Bounds on the magnetization of the Kondo–Hubbard model on the triangular tube at n = 1

Spin-½ electrons move on an infinite one-dimensional lattice with sites A, B and C in each cell. Each site i also has a localized spin ½, labelled i′. Each cell's bonds, with the far end's cell offset in brackets, are of two types:
  α (legs): A–A(1), B–B(1), C–C(1)
  β (rungs): A–B, A–C, B–C
Each site has four bonds.

  H = −Σ_bonds t T_ij + Σ_sites [U d_i + J_K S_i·S_i′],

with T_ij = Σ_σ (c†_iσ c_jσ + h.c.), n_i = n_i↑ + n_i↓, d_i = n_i↑ n_i↓ and S_i the spin at i. Here t = 1, U = 6 and J_K = 1.5. There is n = 1 electron per site. Let m be twice the total Sᶻ per site, and e(m) the lowest energy per site at that m. How large can m be in a ground state, with and without a field term −b m?

Bounds are rounded outwards (lower ones down, upper ones up), and the lines' intercepts down. Percentages come from the printed numbers, and the percentage of saturation is rounded up.

Lower bounds come from Anderson's argument. In a symmetry-averaged state equivalent terms have equal means, so one cell of H − μ Σ n_i − 2bSᶻ has the same mean as any cluster operator h with the same total coefficient for each type of term. That mean is at least the lowest level of h over all particle numbers. All sites are equivalent. The coefficients are optimized on the sites A0 B0 A1, and then on A0 A1 B1 C1 A2, there with T_ij and S_i·S_j allowed on further pairs, in 7 s a point. Sites are named by position, so B1 is site B of cell 1. Upper bounds are from matrix-product states of bond dimension up to 56. The gap between the two is given relative to the energy 0.261 that the lowest trial state gains over uncorrelated sites, filled at random so as to minimize just the on-site terms. These have energy −1.125.

At m = 1/3, with sites numbered from 1 as listed, the coefficients on three sites, at μ = 3.05 and b = 0.08, round to
  h = −3 T_13 − 3 T_12 + 4.02 S_1·S_1′ + 0.24 S_2·S_2′ + 0.24 S_3·S_3′ + 17.45 d_1 + 0.25 d_2 + 0.3 d_3 − 8.77 n_1 − 0.18 n_2 − 0.2 n_3 − 0.5 Sᶻ_1 + 0.01 Sᶻ_2 + 0.01 Sᶻ_3 − 0.33 Sᶻ_1′ − 0.08 Sᶻ_2′ − 0.07 Sᶻ_3′.
With 0, 1, 2, … electrons the lowest levels are about −0.24, −13.25, −14.85, −15.084, −14.95, −13.46, −0.54. The proved minimum gives e ≥ [−15.0838 + 3.05 × 3 + 0.08]/3 ≥ −1.952. A separate certificate, not shown, has less rounded coefficients, and its own minimum over all particle numbers gives −1.950.

At m = 5/3, the coefficients on three sites, at μ = 2.06 and b = 2.78, round to
  h = −3 T_13 − 3 T_12 + 1.48 S_1·S_1′ + 1.51 S_2·S_2′ + 1.51 S_3·S_3′ + 13.28 d_1 + 2.36 d_2 + 2.36 d_3 − 5.7 n_1 − 0.24 n_2 − 0.24 n_3 − 7.9 Sᶻ_1 − 4.39 Sᶻ_2 − 4.39 Sᶻ_3 − 5.48 Sᶻ_1′ − 5.6 Sᶻ_2′ − 5.6 Sᶻ_3′.
The levels are about −8.34, −19.58, −21.64, −21.738, −19.76, −15.82, −2.70. The proved minimum gives e ≥ [−21.7385 + 2.06 × 3 + 2.78 × 5]/3 ≥ −0.553.

The table's other lower bounds, including all those on 5 sites, come from separate certificates that are not shown. Unless stated otherwise, what follows uses the better lower bound in each row. Full polarization is m = 2. Each certificate holds at every m, as a line of slope b below e(m).
m | lower bound, 3 sites | lower bound, 5 sites | upper bound | gap | the better bound's line
0 | −1.961 | −1.455 | −1.386 | 26% | −1.455
1/3 | −1.950 | −1.391 | −1.204 | 72% | −1.485 + 0.281m
2/3 | −1.916 | −1.273 | −1.006 | 102% | −1.584 + 0.466m
1 | −1.774 | −1.087 | −0.777 | 119% | −1.742 + 0.655m
4/3 | −1.480 | −0.826 | −0.504 | 123% | −2.112 + 0.964m
5/3 | −0.553 | −0.309 | −0.137 | 66% | −3.728 + 2.051m
The fully polarized state is a single product state, with e(2) = 0.375 exactly.

Without a field, no line may lie above a trial energy at the ground state's m. Here the state with m = 0 reaches −1.386, so m ≤ (−1.386 + 1.485)/0.281 ≤ 0.36. That is 18% of saturation at most. By convexity and spin reversal e(0) is the minimum, so full polarization costs at least 0.375 + 1.386 = 1.761 and at most 0.375 + 1.455 = 1.83 per site. To beat the state with m = 5/3, saturation needs b ≥ (0.375 + 0.137)/(1/3) ≥ 1.536.

In a field, m minimizes e − bm. A line a + sm and a trial value Φ of e − bm then require a + (s − b)m ≤ Φ.
  At b = 0.4 the state with m = 0 reaches −1.386, so m ≤ (−1.386 + 2.112)/(0.964 − 0.4) ≤ 1.29.
  At b = 0.8 the state with m = 1 reaches −1.577, so m ≥ (−1.577 + 1.485)/(0.281 − 0.8) ≥ 0.17 and m ≤ (−1.577 + 3.728)/(2.051 − 0.8) ≤ 1.72.
  At b = 1.2 the state with m = 5/3 reaches −2.137, so m ≥ (−2.137 + 1.584)/(0.466 − 1.2) ≥ 0.75 and m ≤ (−2.137 + 3.728)/(2.051 − 1.2) ≤ 1.87.
  At b = 1.6 the state with m = 2 reaches −2.825, so m ≥ (−2.825 + 1.742)/(0.655 − 1.6) ≥ 1.14.

Convexity also brackets the field that holds a given m between chords (lower limits under 0.01 are left out):
  m = 1/3: b ≤ (−0.504 + 1.391) ≤ 0.89
  m = 2/3: b ≥ (−1.273 + 1.386)/(2/3) ≥ 0.16 and b ≤ (−0.137 + 1.273) ≤ 1.14
  m = 1: b ≥ (−1.087 + 1.386) ≥ 0.29 and b ≤ (−0.137 + 1.087)/(2/3) ≤ 1.43
  m = 4/3: b ≥ (−0.826 + 1.386)/(4/3) ≥ 0.42 and b ≤ (0.375 + 0.826)/(2/3) ≤ 1.81
  m = 5/3: b ≥ (−0.309 + 0.777)/(2/3) ≥ 0.70 and b ≤ (0.375 + 0.309)/(1/3) ≤ 2.06